Li²⁺ in a spherical cavity with a harmonic potential and a Robin wall: Temple and Lehmann bounds

In atomic units, H = −½∇² − 3/r + 2r² acts in the 3D continuum region r < 1, with ∂ψ/∂r = −½ψ at r = 1. Enclose E, the second level with ℓ = 3. Levels are counted within that sector.

Bounds, including intermediate ones, are rounded outwards (lower ones down, upper ones up). Gaps and percentages come from the printed numbers.

If E < ρ ≤ E₃, the third level, then (H − E)(H − ρ) ≥ 0. That gives Temple's E ≥ ⟨H⟩ − variance/(ρ − ⟨H⟩) whenever ⟨H⟩ < ρ. A polynomial with two nodes whose local energy Hψ/ψ is proved to exceed 66.9 shows that E₃ does too. Rounding down, take ρ = 66.

Put r = x and write the radial function as r³ f(x). On 0 < x < 1,
  Hf = [−x f″ − 8f′ − (6 − 4x³)f]/(2x).
The measure is x⁸ dx, and f needs f′(1) = −(7/2)f(1). The first three basis functions are
  f₁ = 9 − 7x,  Hf₁ = 1/x + 21 + 18x² − 14x³
  f₂ = 11x − 9x²,  Hf₂ = −44/x + 48 + 27x + 22x³ − 18x⁴
  f₃ = 13x² − 11x³,  Hf₃ = −117 + 126x + 33x² + 26x⁴ − 22x⁵
i, j | ⟨fᵢ, fⱼ⟩ | ⟨fᵢ, Hfⱼ⟩ | ⟨Hfᵢ, Hfⱼ⟩
1, 1 | 47/55 | 407359/51480 | 926899/12012
1, 2 | 173/220 | 95659/12870 | 673601/8580
2, 2 | 19/26 | 1302551/180180 | 45385673/510510
1, 3 | 623/858 | 32303/4620 | 23224547/291720
2, 3 | 743/1092 | 841003/120120 | 586805/6006
3, 3 | 67/105 | 3549037/510510 | ≈114.089078

The 2×2 secular equation ε² − 44.2989ε + 320.718 ≈ 0 has roots 9.1157 and 35.184 (rounded up), so E ≤ 35.184. Lehmann's vector, which maximizes the Temple bound, is near
  f = 21f₁ − 23f₂ = 189 − 400x + 207x²,
  Hf = 1033/x − 663 − 621x + 378x² − 800x³ + 414x⁴,
with ⟨H⟩ ≈ 35.18 and variance 134.3. Subtracting 134.3/30.82 ≈ 4.36 gives E ≥ 30.82.
The 3×3 secular equation ε³ − 117.2458ε² + 3475.474ε − 22695.80 ≈ 0 has roots 9.1155, 33.252 and 74.880 (rounded up), so E ≤ 33.252. Lehmann's vector is near
  f = 28f₁ − 49f₂ + 20f₃ = 252 − 735x + 701x² − 220x³,
  Hf = 2184/x − 4104 + 1197x + 1164x² − 1470x³ + 1402x⁴ − 440x⁵,
with ⟨H⟩ ≈ 33.251 and variance 4.625. Subtracting 4.625/32.75 ≈ 0.141 gives E ≥ 33.110.

More polynomials close the gap, which is given relative to Δ = E₃ − E ≈ 33.8:
functions | Ritz upper | Temple with Ritz's vector | Lehmann lower | gap/Δ | seconds
2 | 35.2 | 30.8 | 30.8 | 0.13 | 0.003
3 | 33.26 | 33.10 | 33.11 | 0.0044 | 0.003
4 | 33.208 | 33.100 | 33.146 | 0.0018 | 0.004
5 | 33.18959 | 33.18904 | 33.18911 | 1.4e-5 | 0.007
7 | 33.18951637 | 33.18951486 | 33.18951536 | 3.0e-8 | 0.01

At ρ = 66, raising the lower bound from 33.11 to 33.18951536 closes 53% of the 3-function gap.

Local-energy bounds on the lowest level at four values of ℓ:
ℓ | lower | upper
0 | −4.531 | −4.530
1 | 0.066 | 0.067
2 | 4.128 | 4.129
3 | 9.115 | 9.116
So E lies above the lowest levels of ℓ = 0, 1, 2 and 3.